Lehmann's and Ritz's bounds from two functions for a linear rotor in an axial field

(a) A linear rotor has H = L² + V with V = (1/4) cos θ − (1/2) cos³θ, in units of its rotational constant. E₀ < E₁ < … are its levels with L_z = 1. Enclose E₀ and E₁ with 2 × 2 matrices.
(b) As in (a), with V = 2 cos θ − (1/2) cos³θ.

Bounds, including those on roots, are rounded outwards (lower ones down, upper ones up). Percentage gaps come from the rounded numbers as printed.

(a) Writing ψ = f(θ) sin θ e^(iϕ) turns H into −∇² + V on f, where ∇²f = f″ + 3f′ cot θ, with weight sin³θ, and V gains the constant 2. With c = cos θ ∈ [−1, 1] and the constant 2 included, V = −c³/2 + c/4 + 2.

Without V, level n is n(n + 3). Since
  V − 7/4 = −c³/2 + c/4 + 1/4 = (1 − c)[(1/2)(c + 1/2)² + 1/8] ≥ 0
min–max gives E₂ ≥ 10 + 7/4 = 47/4.

Put K = H − 47/4, and take χ₁ = 1 and χ₂ = c. Then Kχ₁ = −c³/2 + c/4 − 39/4 and Kχ₂ = −c⁴/2 + c²/4 − 23c/4. Averaging over the normalized measure, ⟨cⁿ⁺²⟩/⟨cⁿ⟩ = (n + 1)/(n + 5) and odd moments vanish, so ⟨c²⟩ = 1/5, ⟨c⁴⟩ = 3/35, ⟨c⁶⟩ = 1/21 and ⟨c⁸⟩ = 1/33. Then
  A₁₁ = (χ₁, Kχ₁) = ⟨−c³/2 + c/4 − 39/4⟩ = −39/4
  A₁₂ = (χ₁, Kχ₂) = ⟨−c⁴/2 + c²/4 − 23c/4⟩ = −3/70 + 1/20 = 1/140
  A₂₂ = (χ₂, Kχ₂) = ⟨−c⁵/2 + c³/4 − 23c²/4⟩ = −23/20
  B₁₁ = (Kχ₁, Kχ₁) = ⟨c⁶/4 − c⁴/4 + 39c³/4 + c²/16 − 39c/8 + 1521/16⟩ = 1/84 − 3/140 + 1/80 + 1521/16 = 15971/168
  B₁₂ = (Kχ₁, Kχ₂) = ⟨c⁷/4 − c⁵/4 + 31c⁴/4 + c³/16 − 31c²/8 + 897c/16⟩ = 93/140 − 31/40 = −31/280
  B₂₂ = (Kχ₂, Kχ₂) = ⟨c⁸/4 − c⁶/4 + 23c⁵/4 + c⁴/16 − 23c³/8 + 529c²/16⟩ = 1/132 − 1/84 + 3/560 + 529/80 = 61109/9240
and the overlaps are S = [[1, 0], [0, 1/5]]. A is negative definite, with determinant 54941/4900.

Write E = 47/4 − s. Ritz's det(A + sS) = 0 is 980s² − 15190s + 54941 = 0, with roots of at least 9.750063 and 5.749936. Lehmann's det(B + sA) = 0 is 10878318s² − 168626208s + 609970507 = 0, with roots of at most 9.750343 and 5.750786. The latter is Ritz's method for 1/K on the vectors Kχ, and gives lower bounds on E₀ and E₁, since K has no third negative level.

So 1.999657 ≤ E₀ ≤ 1.999937 and 5.999214 ≤ E₁ ≤ 6.000064, gaps of 0.0070% and 0.021% of the numerical spacing. The uncertified numerical values are 1.9997851 and 5.9996618.

(b) With c = cos θ ∈ [−1, 1] and the constant 2 included, V = −c³/2 + 2c + 2.

Without V, level n is n(n + 3). Since
  V − 1/2 = −c³/2 + 2c + 3/2 = (c + 1)[(c + 1)(1 − c/2) + 1/2] ≥ 0
min–max gives E₂ ≥ 10 + 1/2 = 21/2.

Put K = H − 21/2, and take χ₁ = 1 and χ₂ = c. Then Kχ₁ = −c³/2 + 2c − 17/2 and Kχ₂ = −c⁴/2 + 2c² − 9c/2. Averaging over the normalized measure, ⟨cⁿ⁺²⟩/⟨cⁿ⟩ = (n + 1)/(n + 5) and odd moments vanish, so ⟨c²⟩ = 1/5, ⟨c⁴⟩ = 3/35, ⟨c⁶⟩ = 1/21 and ⟨c⁸⟩ = 1/33. Then
  A₁₁ = (χ₁, Kχ₁) = ⟨−c³/2 + 2c − 17/2⟩ = −17/2
  A₁₂ = (χ₁, Kχ₂) = ⟨−c⁴/2 + 2c² − 9c/2⟩ = −3/70 + 2/5 = 5/14
  A₂₂ = (χ₂, Kχ₂) = ⟨−c⁵/2 + 2c³ − 9c²/2⟩ = −9/10
  B₁₁ = (Kχ₁, Kχ₁) = ⟨c⁶/4 − 2c⁴ + 17c³/2 + 4c² − 34c + 289/4⟩ = 1/84 − 6/35 + 4/5 + 289/4 = 15307/210
  B₁₂ = (Kχ₁, Kχ₂) = ⟨c⁷/4 − 2c⁵ + 13c⁴/2 + 4c³ − 26c² + 153c/4⟩ = 39/70 − 26/5 = −65/14
  B₂₂ = (Kχ₂, Kχ₂) = ⟨c⁸/4 − 2c⁶ + 9c⁵/2 + 4c⁴ − 18c³ + 81c²/4⟩ = 1/132 − 2/21 + 12/35 + 81/20 = 663/154
and the overlaps are S = [[1, 0], [0, 1/5]]. A is negative definite, with determinant 1843/245.

Write E = 21/2 − s. Ritz's det(A + sS) = 0 is 49s² − 637s + 1843 = 0, with roots of at least 8.6535 and 4.3464. Lehmann's det(B + sA) = 0 is 101365s² − 1332398s + 3938090 = 0, with roots of at most 8.6566 and 4.488.

So 1.8434 ≤ E₀ ≤ 1.8465 and 6.0120 ≤ E₁ ≤ 6.1536, gaps of 0.074% and 3.4% of the numerical spacing. The uncertified numerical values are 1.84410 and 6.04967.